Ground-state conditions on ⟨ZZ⟩ for the transverse-field Ising ferromagnet on a bond-depleted simple cubic lattice, J = (−1, −1), h = 5

Spins 1/2 with Pauli matrices X, Y, Z sit on an infinite simple cubic lattice with 1/4 of its bonds removed. Its 3D cell has four sites (A1 to A3, B), and B(0,1,0) is B shifted by (0,1,0) cells. Each cell's nine bonds form two symmetry classes:
class 1, J₁ = −1: A1–B, A2–B, A3–B(0,1,0) (making three-arm stars)
class 2, J₂ = −1: A1–A2(0,0,1), A1–A2(1,1,1), A1–A3, A1–A3(1,0,1), A2–A3, A2–A3(0,−1,−1) (making a connected net)
H = Σ J ZᵢZⱼ − h Σ Xᵢ counts each bond once, with h = 5. Bound z₁, the mean of ⟨ZZ⟩ over the class-1 bonds, from both sides, for every periodic state that has the least energy per site, e.

Bounds and ranges are rounded outwards (lower ends down, upper ends up), and a tiny safety margin can shift even round values. Widths and percentages come from the printed numbers.

Let z₁, z₂ be the means of ⟨ZZ⟩ over each class and x(A), x(B) those of ⟨X⟩ over each letter's sites. Then e = −0.75 z₁ − 1.5 z₂ − 3.75 x(A) − 1.25 x(B). A ground state is stationary, ⟨[H, O]⟩ = 0 for any local O. It is also stable, ⟨P†[H, P]⟩ ≥ 0, as no local operator P can lower its energy (Bratteli–Kishimoto–Robinson). Both conditions are linear in the state, so they survive averaging over symmetries.

Call A1 site 0 and its neighbours B, A3, A2(0,0,1), A3(1,0,1), A2(1,1,1) sites 1 to 5. Then
  [H, Z₀]/2i = 5Y₀
  [H, Y₀]/2i = −5Z₀ + X₀Z₁ + X₀Z₂ + X₀Z₃ + X₀Z₄ + X₀Z₅
For P = aZ₀ + ibY₀, stability reads a²(5x(A)) + 2ab(5) + b²(5x(A) + z₁ + 4z₂) ≥ 0 for all real a and b. So x(A) > 0 and, since |⟨ZZ⟩| ≤ 1, the determinant gives 5x(A)² + 5x(A) ≥ 5. That alone proves x(A) ≥ 0.618.
Stationarity of Y₀Z₁, with equivalent strings merged, is
  x(A) + 5⟨Y₀Y₁⟩ − 5z₁ + 2⟨X₀Z₁Z₂⟩ + 2⟨X₀Z₁Z₄⟩ = 0.

Any state bounds e from above. These repeat a unit along the given cell vectors, perhaps with commuting or disjoint gates on top, so that interval arithmetic can evaluate them on the infinite lattice.
optimized unit | repeated by | e ≤
four unentangled spins | (1,0,0) (0,1,0) (0,0,1) | −5 + 10⁻⁶
four spins with 9 commuting gates exp(−iθSᶻSᶻ), one a bond, in local axes | (1,0,0) (0,1,0) (0,0,1) | −5.1093
one 16-site cluster | (2,1,1) (1,1,−1) (0,1,1) | −5.0732
one 16-site cluster joined by four 4-site gates | (2,1,1) (1,1,−1) (0,1,1) | −5.1045

The matrix ⟨P†Q⟩ over any list of operators is positive semidefinite in every state. A ground state averaged over symmetries keeps its energy, so entries can be equated under translations and 6 point operations, and many vanish or coincide by spin symmetries and time reversal. Optimizing over the remaining entries, or moments, is a semidefinite program, whose dual certificate is verified in interval arithmetic. Lists are centred on A1 and B, with 1 included, and reach is the sum of an operator's sites' distances from the centre, in bonds. This positivity uses X, Y, Z to reach 2 (63+39); H's own bond strings to reach 5 (74+48); other Pauli strings on bonds to reach 1 (40+24). Stability uses X, Y, Z to reach 1 (18+12); bond strings to reach 1 (45+27). The equations come from those short products O of two listed operators whose commutator needs no new moment. Each row minimizes and maximizes z₁, and also e where no trial energy is assumed.
row | constraints | moments | equations | z₁ | width, of the possible 2 | e | seconds for z₁
1 | positivity, and e at most the unentangled state's | 1225 | 0 | −0.079 to 0.351 | 22% | ≥ −5.1221 | 1
2 | positivity, and e at most the best trial state's | 1225 | 0 | 0.054 to 0.189 | 6.8% | ≥ −5.1221 | 1
3 | positivity and stationarity, with no trial state | 1225 | 14 | −0.713 to 0.713 | 71% | −5.1221 to 5.1221 | 2
4 | row 3, and stability for P on one site | 1225 | 14 | 0.079 to 0.187 | 5.4% | −5.1221 to −5.0033 | 1
5 | row 3, and stability for sums of one-site operators | 1225 | 14 | 0.098 to 0.138 | 2.0% | −5.1221 to −5.0966 | 1
6 | row 5, with bond strings in those sums | 1429 | 47 | 0.101 to 0.124 | 1.2% | −5.1220 to −5.1105 | 3
7 | row 6 without stationarity | 1429 | 0 | 0.096 to 0.138 | 2.1% | −5.1221 to −5.1098 | 2
8 | row 6, and e at most the best trial state's | 1429 | 47 | 0.101 to 0.124 | 1.2% | ≥ −5.1220 | 3
9 | row 8 with longer lists | 3476 | 313 | 0.106 to 0.114 | 0.40% | ≥ −5.1177 | 28

Row 9 takes X, Y, Z to reach 3 (168+120) for positivity and X, Y, Z to reach 2 (63+39) for stability. The trial energy alone (row 2) leaves a window of 0.135, stability and stationarity alone (row 6) leave 0.023, and together (row 8) they leave 0.023. With no wavefunction at all, the conditions prove e ≤ −5.1105, which beats every trial state here.

The rows' certificates aren't printed. Row 9 gives the best lower bound on e, and row 6 the best upper one. So −5.1177 ≤ e ≤ −5.1105, which is 0.1105 to 0.1177 below the unentangled state's −5. Quantum Monte Carlo on 864 sites at temperature 1/10 gives an uncertified −5.1185 ± 0.0013, which is 0.0008 below the lower bound, but within its error of it.
The result is 0.106 ≤ z₁ ≤ 0.114, from row 9. The unentangled state has 0.000, which is ruled out, and the best trial state has 0.095, which is ruled out. Row 8 also bounds other symmetry-averaged means:
mean | proved range
z₂ | 0.098 to 0.133
x(A) | 0.960 to 0.976
x(B) | 0.977 to 0.985
ZZ on A1–A2 (2 steps apart) | 0.012 to 0.073
ZZ on A1–A3(1,0,0) (2 steps apart) | −0.009 to 0.067
ZZ on A1–B(0,1,1) (3 steps apart) | −0.034 to 0.059

At other fields, row 6 needs no trial state to give:
h | z₁ | e | width of e's range, relative to its lower end
2 | 0.183 to 0.734 | −2.7254 to −2.2149 | 19%
3 | 0.155 to 0.474 | −3.3313 to −3.1677 | 4.9%
4 | 0.124 to 0.225 | −4.1700 to −4.1339 | 0.87%
6 | 0.084 to 0.093 | −6.0982 to −6.0930 | 0.085%
7 | 0.072 to 0.077 | −7.0829 to −7.0801 | 0.040%
9 | 0.056 to 0.058 | −9.0636 to −9.0624 | 0.013%